Magnetization steps of spins 1 on a Möbius ladder with 7 rungs

All 14 sites have spin s = 1. H = Σ J Sᵢ·Sⱼ over 21 bonds:
J = 2 on 1–8, 2–9, 3–10, 4–11, 5–12, 6–13, 7–14
J = 1 on 1–2, 1–14, 2–3, 3–4, 4–5, 5–6, 6–7, 7–8, 8–9, 9–10, 10–11, 11–12, 12–13, 13–14
Bound the lowest energy E(S) of each total spin. With M the total Sᶻ, which M are provably the ground state's in H − hM?

Bounds on E(S) are rounded outwards (lower ones down, upper ones up). Gaps, steps and percentages come from the printed numbers.

The polarized state has E(14) = 14×1 + 7×2 = 28. A magnon Σ uᵢS⁻ᵢ lowers this by ε if εuᵢ = Σⱼ J sⱼ(uᵢ − uⱼ). Here Σⱼ J sⱼ is 4 on every site, which leads to ε(ε − 8)(ε³ − 7ε² + 14ε − 7)²(ε³ − 17ε² + 94ε − 169)² = 0. The largest ε is 8. With each spin split into 2s spins 1/2, magnons are bosons whose hard cores and SᶻSᶻ repulsion (J > 0) only raise the energy, so E(14 − k) ≥ 28 − 8k, and ε is the saturation field. A mode with this ε has u = 1 on {1,3,5,7,9,11,13} and −1 on {2,4,6,8,10,12,14}.

For S = 1, split H − 2M into solvable pieces and their symmetry images, whose minima add up to a lower bound. S(A) sums the spins on the sites A, and a ⊗ b → c gives the sizes of two spins and of their sum. M′ is a piece's own M:
  S(1,7)·S(8,14) − M′ is least at 2 ⊗ 2 → 0: −6 − 1×0 = −6 [7 images]
Bonds in several pieces get their full J: 2×1 = 2 on 1–8 (and bonds equivalent by symmetry). The pieces' fields total 2×1 = 2 on every site. The sum is −7×6 = −42, so at M = S, E(S) ≥ −42 + 2S.

A moment bound minimizes ⟨H⟩ requiring only ⟨O†O⟩ ≥ 0 for spin polynomials O of a given degree (at degree 3, scalars and vectors on connected sites), and that S² acts as S(S+1) in the moments used. From degree 2 it also uses two facts about a sector's lowest state: ⟨[H, Sᵢ·Sⱼ×Sₖ]⟩ = 0, and ⟨[O, [H, O]]⟩ ≥ 0 for O = Σ c Sᵢ·Sⱼ. At S = 1 the sizes are 7 (<0.1 s), 194 (0.3 s) and 711 (2 s) moments. Certified bounds on E(S), with the pieces retuned for each S:
S | multiplets | magnons ≥ | pieces ≥ | degree 1 ≥ | degree 2 ≥ | degree 3 ≥ | trial ≤
13 | 13 | 20.000 | 20.000 | −4.001 | 19.559 | 19.994 | 20.000
12 | 91 | 12.000 | 12.000 | −11.429 | 11.683 | 12.238 | 12.330
11 | 441 | 4.000 | 4.000 | −18.286 | 4.375 | 4.993 | 5.147
10 | 1638 | −4.000 | −3.000 | −24.572 | −2.363 | −1.702 | −1.504
9 | 4914 | −12.000 | −9.000 | −30.286 | −8.527 | −7.844 | −7.617
8 | 12,285 | −20.000 | −15.000 | −35.429 | −14.112 | −13.430 | −13.183
7 | 26,091 | −28.000 | −21.000 | −40.001 | −19.112 | −18.451 | −18.195
6 | 47,619 | −36.000 | −25.000 | −44.001 | −23.521 | −22.900 | −22.634
5 | 75,075 | −44.000 | −29.000 | −47.429 | −27.333 | −26.771 | −26.500
4 | 102,102 | −52.000 | −33.000 | −50.286 | −30.538 | −30.053 | −29.783
3 | 118,482 | −60.000 | −36.000 | −52.572 | −33.125 | −32.729 | −32.469
2 | 113,841 | −68.000 | −38.000 | −54.286 | −35.081 | −34.774 | −34.538
1 | 83,097 | −76.000 | −40.000 | −55.429 | −36.387 | −36.149 | −35.964
0 | 30,537 | −84.000 | −42.000 | −56.001 | −37.037 | −36.800 | −36.732

Relative to the spectrum's width, about 28 + 36.732 = 64.732, the worst gaps to the trial energies are 73% for magnons (at S = 0), 8.1% for pieces (at S = 0), 37% for degree 1 (at S = 13), 1.4% for degree 2 (at S = 8) and 0.42% for degree 3 (at S = 5).

M = S is lowest wherever its trial energy − hS is below the lower bound − hS′ of every other spin S′. That proves these steps below saturation:
  M = 0 between h = 0 and −36.149 + 36.732 = 0.583
  M = 1 between h = −35.964 + 36.8 = 0.836 and −34.774 + 35.964 = 1.19
  M = 2 between h = −34.538 + 36.149 = 1.611 and −32.729 + 34.538 = 1.809
  M = 3 between h = −32.469 + 34.774 = 2.305 and −30.053 + 32.469 = 2.416
  M = 4 between h = −29.783 + 32.729 = 2.946 and −26.771 + 29.783 = 3.012
  M = 5 between h = −26.5 + 30.053 = 3.553 and −22.9 + 26.5 = 3.6
  M = 6 between h = −22.634 + 26.771 = 4.137 and −18.451 + 22.634 = 4.183
  M = 7 between h = −18.195 + 22.9 = 4.705 and −13.43 + 18.195 = 4.765
  M = 8 between h = −13.183 + 18.451 = 5.268 and −7.844 + 13.183 = 5.339
  M = 9 between h = −7.617 + 13.43 = 5.813 and −1.702 + 7.617 = 5.915
  M = 10 between h = −1.504 + 7.844 = 6.34 and 4.993 + 1.504 = 6.497
  M = 11 between h = 5.147 + 1.702 = 6.849 and 12.238 − 5.147 = 7.091
  M = 12 between h = 12.33 − 4.993 = 7.337 and 20 − 12.33 = 7.67
  M = 13 between h = 20 − 12.238 = 7.762 and 28 − 20 = 8
The widest of these, at M = 0, spans 7.3% of the saturation field. The graph is bipartite, so Lieb–Mattis gives S = 0 at h = 0 without any numerics.